Classical Heisenberg spins on the sawtooth chain, with J₁, J₂, J₂′, J₃ and J₄

The infinite sawtooth chain has sites (0,0) of type A and (1,1) of type B, repeated with period (2,0), with metric R² = x² + y². Each site has a classical unit vector S in three dimensions, and H = Σ J Sᵢ·Sⱼ, counting each pair once, with couplings labelled by symmetry class.

class | R² | example | pairs per site
1 | 2 | (0,0) to (1,1), A–B | 1
2 | 4 | (0,0) to (2,0), A–A | 1/2
2′ | 4 | (−1,1) to (1,1), B–B | 1/2
3 | 10 | (0,0) to (3,1), A–B | 1
4 | 16 | (0,0) to (4,0), A–A | 1/2

Bound the ground-state energy per site, E₀, for (J₁, J₂, J₂′, J₃, J₄) = (12, −7, 5, −3, 3), (−3, 2, 1, −3, 3), (−12, −5, 7, −7, −6) and (3, 2, 3, 2, −2).

Decimal bounds are rounded outwards (lower ones down, upper ones up). Gaps come from the printed bounds.

The Luttinger–Tisza method relaxes |S| = 1 on every site to ⟨|S|²⟩ = 1 on average. The energy is then a quadratic form in Fourier modes, so E₀ ≥ min λ(k), where λ is the lowest eigenvalue of Λ = ½ Σ J e^(ik·r), summed over the separations r from one sublattice to another. Here k·r = ux, and the sublattices are those of (0,0) and (1,1). The nonzero upper entries are
Λ₁₁ = J₂ cos 2u + J₄ cos 4u
Λ₁₂ = J₁ cos u + J₃ cos 3u
Λ₂₂ = J₂′ cos 2u

Symmetric points of the zone, with some exact eigenvalues, are:
k₁ = 0°
k₂ = 90°: −J₂′, J₄ − J₂

For (12, −7, 5, −3, 3), in terms of each class's mean C = ⟨Sᵢ·Sⱼ⟩, the energy per site is E = 12C₁ − (7/2)C₂ + (5/2)C₂′ − 3C₃ + (3/2)C₄ ≥ −45/2. A squared sum of the spins a, b, c, … of a cluster is never negative, and averaging it over the cluster's symmetry images constrains these means. Brackets give the classes of its pairs. Elaborate squares can do better than simple ones, but are listed only where they match the best bound from λ.
On the right triangle a (0,0), b (2,0), c (1,1) [ac, bc in class 1; ab in 2], ⟨|a + b + 2c|²⟩ = 6 + 8C₁ + 2C₂, so L₁ = 3 + 4C₁ + C₂ ≥ 0.
On the 5-site cluster a (−2,0), b (0,0), c (2,0), d (−1,1), e (1,1) [ad, bd, be, ce in 1; ab, bc in 2; de in 2′; ae, cd in 3; ac in 4], ⟨|2b + d + e − a − c|²⟩ = 8 + 4C₁ − 8C₂ + 2C₂′ − 4C₃ + 2C₄, so L₂ = 4 + 2C₁ − 4C₂ + C₂′ − 2C₃ + C₄ ≥ 0.
On (0,0), (−1,1), (1,1) [ab, ac in 1; bc in 2′], L₃ = ⟨|a + b + c|²⟩ = 3 + 4C₁ + 2C₂′ ≥ 0.
On (0,0), (1,1), (3,1) [ab in 1; bc in 2′; ac in 3], L₄ = ⟨|a + b − c|²⟩ = 3 + 2C₁ − 2C₂′ − 2C₃ ≥ 0. So E + 51/4 = (13/10)L₁ + (6/5)L₂ + (19/20)L₃ + (3/10)L₄ + (3/10)(1 + C₄) ≥ 0.
In floating point, λ = −9.5623, −5 at the symmetric points. The least found is −12.6011, at k = 37.3°. A grid of N steps along each reciprocal period misses at most B(2π/N)²/8, where B sums bounds on Λ's second derivatives in those phases. With B = 115/4, the grids N = 8, 64, 8192 (refined only where needed, in interval arithmetic) have the least λ = −12.2121, −12.5981, −12.6011, and so prove E₀ ≥ −14.5, −12.633, −12.6012, in 0.1 s. The eigenvector there would need |S|² = (1.26, 0.74) on the sublattices.
Lyons and Kaplan fix ⟨|S|²⟩ on each type of site, so a shift of Λ’s diagonal that sums to zero costs unit spins nothing. Adding 29/12 on A and −29/12 on B lifts the least λ to −12.2760, at k = 40.2°. With B = 115/4, the grid N = 8192 has the least λ = −12.2760, and so proves E₀ ≥ −12.2761.
Coplanar spins at azimuth k·r + φ on the site at r (one φ for each sublattice), with k = 40.2°, φ = (0°, 180°), all at polar angle 90° (as whenever none is given), have C = (−0.7638, 0.1668, 0.1668, 0.5090, −0.9444) and E ≤ −12.2760. So −12.2761 ≤ E₀ ≤ −12.2760. Relative to the size of the upper bound, the gaps were 83% (bonds), 3.9% (squares), 2.6% (Luttinger–Tisza) and 0.00081% (Lyons–Kaplan, all from the grid and rounding).

For (−3, 2, 1, −3, 3), E = −3C₁ + C₂ + (1/2)C₂′ − 3C₃ + (3/2)C₄ ≥ −9.
On a (0,0), b (4,0), c (1,1), d (3,1) [ac, bd in 1; cd in 2′; ad, bc in 3; ab in 4], ⟨|a + b − c − d|²⟩ = 4 − 4C₁ + 2C₂′ − 4C₃ + 2C₄, so L₅ = 2 − 2C₁ + C₂′ − 2C₃ + C₄ ≥ 0.
On the sites of L₄, ⟨|a + b − 2c|²⟩ = 6 + 2C₁ − 4C₂′ − 4C₃, so L₆ = 3 + C₁ − 2C₂′ − 2C₃ ≥ 0.
On the sites of L₂, L₇ = ⟨|a + b + c − d − e|²⟩ = 5 − 8C₁ + 4C₂ + 2C₂′ − 4C₃ + 2C₄ ≥ 0.
On a (−2,0), b (0,0), c (2,0), d (1,1) [bd, cd in 1; ab, bc in 2; ad in 3; ac in 4], L₈ = ⟨|2a + b + c − d|²⟩ = 7 − 4C₁ + 6C₂ − 4C₃ + 4C₄ ≥ 0.
On (0,0), (4,0), (1,1) [ac in 1; bc in 3; ab in 4], L₉ = ⟨|a + b − c|²⟩ = 3 − 2C₁ − 2C₃ + 2C₄ ≥ 0. So E + 179/48 = (5/8)L₅ + (1/4)L₆ + (3/16)L₇ + (1/24)L₈ + (1/6)L₉ ≥ 0.
Here λ = −3.3246, −1 at the symmetric points. The least found is −3.4307, at k = 55°. With B = 43/2, the grids N = 8, 64, 8192 have the least λ = −3.3246, −3.42208, −3.4307, and so prove E₀ ≥ −5.0, −3.448, −3.4308. The eigenvector there would need |S|² = (1.75, 0.25) on the sublattices.
Adding 1/10 on A and −1/10 on B lifts the least λ to −3.3579, at k = 55.3°. With B = 43/2, the grid N = 8192 has the least λ = −3.3579, and so proves E₀ ≥ −3.3580.
Coplanar spins with k = 60°, φ = (0°, 180°) have C = (−1/2, −1/2, −1/2, 1, −1/2) and E = −3. Noncoplanar spins with k = 55.3°, φ = (0°, 180°) and polar angles (132.5°, 162.2°) have C = (0.514944, 0.265169, 0.873671, 0.861841, 0.047426) and E ≤ −3.3572. So −3.3580 ≤ E₀ ≤ −3.3572. The gaps were 168% (bonds), 11% (squares), 2.2% (Luttinger–Tisza) and 0.024% (Lyons–Kaplan).

For (−12, −5, 7, −7, −6), E = −12C₁ − (5/2)C₂ + (7/2)C₂′ − 7C₃ − 3C₄ ≥ −28. Better, E + 21 = (7/2)L₅ + 5(1 − C₁) + (5/2)(1 − C₂) + (13/2)(1 − C₄) ≥ 0.
Here λ = −23.0238, −7 at the symmetric points. The least found is −23.0238, at k₁. That is weaker than the bound so far. The eigenvector at 0° would need |S|² = (1.43, 0.57) on the sublattices.
Adding 9 on A and −9 on B lifts the least λ to −21, at k₁.
Collinear spins with k = 0°, φ = (0°, 0°) have C = (1, 1, 1, 1, 1) and E = −21. So E₀ = −21. The gaps were 33% (bonds) and 0 (squares).

For (3, 2, 3, 2, −2), E = 3C₁ + C₂ + (3/2)C₂′ + 2C₃ − C₄ ≥ −17/2.
On the sites of L₄, ⟨|a + b + 2c|²⟩ = 6 + 2C₁ + 4C₂′ + 4C₃, so L₁₀ = 3 + C₁ + 2C₂′ + 2C₃ ≥ 0.
On the parallelogram a (0,0), b (2,0), c (−1,1), d (1,1) [ac, ad, bd in 1; ab in 2; cd in 2′; bc in 3], ⟨|a + b + c + d|²⟩ = 4 + 6C₁ + 2C₂ + 2C₂′ + 2C₃, so L₁₁ = 2 + 3C₁ + C₂ + C₂′ + C₃ ≥ 0.
On the sites of L₉, ⟨|2b + c − a|²⟩ = 6 − 2C₁ + 4C₃ − 4C₄, so L₁₂ = 3 − C₁ + 2C₃ − 2C₄ ≥ 0. So E + 4 = (1/4)L₁₀ + L₁₁ + (1/4)L₁₂ + (1/2)(1 − C₄) ≥ 0.
Here λ = −3.7202, −4 at the symmetric points. The least found is −4, at k₂. The eigenvector at 90° would need |S|² = (2, 0) on the sublattices.
Adding 8/19 on A and −8/19 on B lifts the least λ to −3.6634, at k = 83.9°. With B = 61/4, the grid N = 8192 has the least λ = −3.6634, and so proves E₀ ≥ −3.6635.
Coplanar spins with k = 83.9°, φ = (0°, 0°) have C = (0.10626, −0.97742, −0.97742, −0.31399, 0.91068) and E ≤ −3.6634. So −3.6635 ≤ E₀ ≤ −3.6634. The gaps were 132% (bonds), 9.2% (squares) and 0.0027% (Lyons–Kaplan, all from the grid and rounding).